A ring of 17 squares around 1/6 of a flux quantum

· · A · · ·
B C D E · ·
F ○ G H I J
K ○ ○ ○ L ·
M N O P Q ·

A flux f = 1/6 threads the hole ○, and the lettered unit squares are field-free, with Neumann walls. Bound the lowest eigenvalue λ₁ of the continuum magnetic Laplacian.

Bounds, including those on the difference between two levels, are rounded outwards (lower ones down, upper ones up). Gaps and that difference come from the printed bounds.

For an upper bound, let ψ have constant modulus, and let its phase change only across the strips from the hole to the outside: C, F, K, L, N, O and P of length 1; EH of length 2; ADG of length 3; GHIJ of length 4. They cross at right angles in G and H, and add like resistors, to Σ1/length = 97/12, so λ₁ ≤ (π/3)²/(17×97/12) ≤ 0.00799.

From below, split ψ into its means on the squares and a remainder, which costs at least π². That gives 1/λ₁ ≤ 1/a + 1/π², where a is the lowest level of the squares' graph Laplacian, with the phase π/3 on MN. Less 0.00493, that matrix has these Gaussian pivots:

square | neighbours | diagonal | pivot
A | D | 0.99507 | 0.995
B | C F | 1.99507 | 1.995
C | B D | 1.99507 | 1.494
D | A C E G | 3.99507 | 2.321
E | D H | 1.99507 | 1.564
F | B K | 1.99507 | 1.264
G | D H | 1.99507 | 1.419
H | E G I | 2.99507 | 1.178
I | H J L | 2.99507 | 2.146
J | I | 0.99507 | 0.529
K | F M | 1.99507 | 1.126
L | I Q | 1.99507 | 1.098
M | K N | 1.99507 | 1.090
N | M O | 1.99507 | 1.078
O | N P | 1.99507 | 1.067
P | O Q | 1.99507 | 1.058
Q | L P | 1.99507 | 0.00014

All 17 are positive, so a > 0.00493 and λ₁ ≥ 0.00492. On Crouzeix–Raviart triangles of diameter h:

h | edges | Liu's bound | linear Ritz | gap/Ritz | time
1 | 118 | 0.00546 | 0.00668 | 18% | 10 ms
1/2 | 440 | 0.00575 | 0.00625 | 8.0% | 20 ms
1/4 | 1696 | 0.00588 | 0.00609 | 3.4% | 40 ms
1/8 | 6656 | 0.005944 | 0.006022 | 1.3% | 0.2 s

Given Liu's bound on a higher level, Lehmann–Goerisch with quartic elements encloses two.

f | graph bound | given | λ₁ | λ₂ | strips' bound
1/10 | 0.00177 | λ₃ ≥ 0.269 | 0.002161 to 0.002162 | 0.1742 to 0.1744 | 12π²/41225 ≤ 0.00288
1/6 | 0.00492 | λ₃ ≥ 0.296 | 0.005982 to 0.005983 | 0.1528 to 0.1529 | 4π²/4947 ≤ 0.00799
1/5 | 0.00708 | λ₃ ≥ 0.311 | 0.008589 to 0.008590 | 0.1421 to 0.1422 | 48π²/41225 ≤ 0.0115
3/10 | 0.0156 | λ₃ ≥ 0.356 | 0.01903 to 0.01904 | 0.1117 to 0.1118 | 108π²/41225 ≤ 0.0259
2/5 | 0.0270 | λ₃ ≥ 0.402 | 0.03246 to 0.03248 | 0.08601 to 0.08602 | 192π²/41225 ≤ 0.0460
9/20 | 0.0325 | λ₃ ≥ 0.421 | 0.03886 to 0.03887 | 0.07652 to 0.07653 | 243π²/41225 ≤ 0.0582
1/2 | 0.0353 | λ₃ ≥ 0.43 | 0.04189 to 0.04190 | 0.07245 to 0.07247 | 12π²/1649 ≤ 0.0719

At f = 1/2 they avoid crossing by 0.0305 to 0.0306, and the lower quartic state has these probabilities, in percent and uncertified:

   ·    ·  9.9    ·    ·    ·
 5.4  7.5  9.5 10.0    ·    ·
 3.3    ○  9.8  9.6  9.0  9.2
 1.3    ○    ○    ○  6.8    ·
 0.3  0.1  0.9  2.7  4.7    ·